22 spin-polarized electrons on Haldane's sphere at 2l = 42 with Coulomb repulsion

N = 22 spin-polarized electrons share the 43 orbitals of one Landau level on a sphere, a finite shell with l = 21. That is one flux quantum above the value 2l = 2 N − 3 of the Moore–Read ν = 1/2 state. With n_m the number of pairs of angular momentum 2l − m (m odd), and Haldane's pseudopotentials V_m as coefficients,
H = 0.4556 n₁ + 0.2882 n₃ + 0.2298 n₅ + 0.1981 n₇ + 0.1777 n₉ + 0.1633 n₁₁ + 0.1525 n₁₃ + 0.1442 n₁₅ + 0.1375 n₁₇ + 0.1321 n₁₉ + 0.1277 n₂₁ + 0.124 n₂₃ + 0.121 n₂₅ + 0.1184 n₂₇ + 0.1163 n₂₉ + 0.1146 n₃₁ + 0.1132 n₃₃ + 0.1121 n₃₅ + 0.1113 n₃₇ + 0.1108 n₃₉ + 0.1105 n₄₁.
These are the rounded values for 1/r (in units of e²/εℓ) in the n = 0 Landau level, with r the chord in magnetic lengths ℓ and radius √21. There is no neutralizing background. Bound the ground-state energy E.

Bounds are rounded outwards (lower ones down, upper ones up), and the certificate's constant down. Gaps come from the printed numbers, and the shares of the excess are rounded to sum to 100%.

The 21 numbers n_m ≥ 0 sum to 231. Spread evenly over the pair states they give 44.614, the mean energy of all 1.1×10¹² states. The occupations 1000011111111000000000111111111000000011110 of the L_z orbitals give E ≤ 42.957. An unrestricted determinant (2 s) gives E ≤ 42.778. Gaps to the best upper bound are given as shares of the 1.836 gained below that mean.

Minimizing ⟨H⟩ over mean n_m, under conditions that every state obeys, bounds E from below. The rank-k density multipole has the square G_k = 22 + 2 Σ R_k(m) n_m ≥ 0, where the 6j symbol in R_k(m) = 43(−1)^m{21 21 42−m; 21 21 k} makes it a polynomial in x = (42 − m)(43 − m)/924 − 1: R₁ = x, R₂ = (924 x² + x − 308)/615. The 21 holes form h_m = n_m − (1/43) w_m ≥ 0 pairs in a channel of w_m states, so n₁ ≥ 83/43, n₃ ≥ 79/43, n₅ ≥ 75/43 and so on.
With G₁ alone, the minimum 35.431 has n₁₁ ≈ 18.93 and n₁₃ ≈ 212.07, where R₁ ≈ 0.074, −0.058 and G₁ = 0. Dually, with rounded multipliers, every V_m ≥ 0.1572 + 0.0818 R₁, and Σ R_k n_m ≥ −11, so E ≥ 231·0.1572 − 11·0.0818 ≥ 35.413.
With G₁ and G₂ alone, the minimum 38.390 has n₇ ≈ 57.43, n₉ ≈ 116.58 and n₄₁ ≈ 56.99, where R₂ ≈ −0.302, −0.431, 0.994 and G₁ = G₂ = 0. Dually, again with rounded multipliers, every V_m ≥ 0.1729 + 0.1021 R₁ + 0.0397 R₂, so E ≥ 231·0.1729 − 11·0.1418 ≥ 38.380.
With G₁, …, G₃ alone, the minimum 40.199 has n₅ ≈ 90.51, n₇ ≈ 27.63, n₂₃ ≈ 90.13 and n₂₅ ≈ 22.73, where R₃ ≈ −0.429, −0.428, 0.375, 0.257 and G₁ = G₂ = G₃ = 0.
With G₁, …, G₄ alone, the minimum 41.050 has n₃ ≈ 29.13, n₅ ≈ 63.54, n₁₇ ≈ 57.41, n₁₉ ≈ 56.41 and n₄₁ ≈ 24.52, where R₄ ≈ −0.423, −0.331, 0.084, −0.114, 0.978 and G₁ = G₂ = G₃ = G₄ = 0.
Each row gives the bound, and the multipole that its minimum violates most, both from unrounded n_m.
conditions | E ≥ | gap | worst multipole | time
G_k, k ≤ 1 | 35.431 | 400% | G₂ = −207 | 1 ms
G_k, k ≤ 2 | 38.390 | 239% | G₃ = −210 | 2 ms
G_k, k ≤ 3 | 40.199 | 140% | G₄ = −132 | 3 ms
G_k, k ≤ 4 | 41.050 | 94% | G₅ = −115 | 5 ms
G_k, k ≤ 5 | 41.404 | 75% | G₆ = −69 | 7 ms
G_k, k ≤ 6 | 41.501 | 70% | G₁₅ = −58 | 7 ms
G_k, k ≤ 8 | 41.564 | 66% | G₂₇ = −48 | 10 ms
G_k, k ≤ 10 | 41.565 | 66% | G₂₇ = −46 | 10 ms
G_k, k ≤ 12 | 41.567 | 66% | G₁₅ = −42 | 20 ms
G_k, k ≤ 16 | 41.636 | 62% | G₁₇ = −40 | 40 ms
G_k, k ≤ 20 | 41.680 | 60% | G₂₈ = −22 | 50 ms
G_k, k ≤ 28 | 41.682 | 60% | G₃₂ = −4.6 | 0.3 s
G_k, k ≤ 42 | 41.685 | 60% | all ≥ 0 | 0.4 s
all G_k, holes | 41.686 | 59% | all ≥ 0 | 0.5 s
Onsager's choice, subtracting the potential's own multipole expansion, gives 38.808 (gap 216%).

A rounded certificate for the full linear program subtracts
0.0857 G₁ + 0.0651 G₂ + 0.044 G₃ + 0.0253 G₄ + 0.0114 G₅ + 0.0032 G₆ + 0.0018 G₁₃ + 0.0044 G₁₄ + 0.0063 G₁₅ + 0.0068 G₁₆ + 0.0056 G₁₇ + 0.0035 G₁₈ + 0.0008 G₁₉ + 0.0003 G₂₈ + 0.0003 G₃₂ + 0.0004 G₃₈ + 0.0007 h₁₉ + 0.0005 h₃₁ + 0.0004 h₃₃
from H, leaving the constant −5.826591 and pair energies ≥ 0.205619. So E ≥ 231·0.205619 − 5.826591 ≥ 41.671. The best trial state's excess of 1.107 over that sits, by unrounded values, in G₃ (20%), G₄ (17%), G₂ (16%), G₅ (10%), G₁ (7%) and G₁₅ (5%), with the other 25% in smaller terms. The unrounded certificate, which isn't printed, proves the stronger 41.686.

For cubic O, O†O + OO† has no three-body part, so it constrains the n_m too. Its positivity for O = a†a†a† (T1: 59 blocks up to 7×7, 0.2 s) gives 42.007 (gap 42%). Adding O = a†a†a (T2: 63 blocks up to 21×21, 0.7 s) gives 42.174 (gap 33%). In all, 42.174 ≤ E ≤ 42.778, with the lower bound from the run with T2, whose own certificate isn't printed.

The mean n_m for m ≤ 19 at each optimum, and the structure factor from all the unrounded n_m (uncertified):
m | x | spread evenly | linear program | + T1, T2 | best trial
1 | 0.86 | 21.23 | 3.16 | 8.71 | 13.02
3 | 0.69 | 20.21 | 45.94 | 31.75 | 25.72
5 | 0.52 | 19.19 | 14.31 | 20.07 | 20.55
7 | 0.36 | 18.16 | 2.78 | 13.44 | 14.74
9 | 0.21 | 17.14 | 19.84 | 15.30 | 15.93
11 | 0.07 | 16.12 | 18.51 | 18.20 | 18.46
13 | −0.06 | 15.09 | 30.19 | 18.03 | 18.06
15 | −0.18 | 14.07 | 12.05 | 15.76 | 15.10
17 | −0.30 | 13.05 | 11.04 | 12.91 | 11.84
19 | −0.40 | 12.02 | 1.09 | 10.93 | 10.22
G_k/22 for k = 1, …, 12, linear program: 0, 0, 0, 0, 0, 0, 0.50, 4.17, 1.22, 1.22, 1.09, 0.
+ T1, T2: 0.00, 0.02, 0.07, 0.15, 0.26, 0.42, 1.35, 1.65, 1.20, 0.91, 0.69, 0.52.
Best trial: 0.04, 0.12, 0.22, 0.34, 0.44, 0.54, 0.80, 1.52, 0.73, 0.70, 0.62, 0.56.

Adding ⟨H⟩ ≤ 42.778 and extremizing each quantity proves that every ground state has 8.59 ≤ ⟨n₁⟩ ≤ 16.39, 11.41 ≤ ⟨n₃⟩ ≤ 33.78, 3.32 ≤ ⟨G₈⟩ ≤ 61.54 and G₁ ≤ 7.34. As L(L + 1) = 462 G₁, its angular momentum is L ≤ 57, out of a possible 231.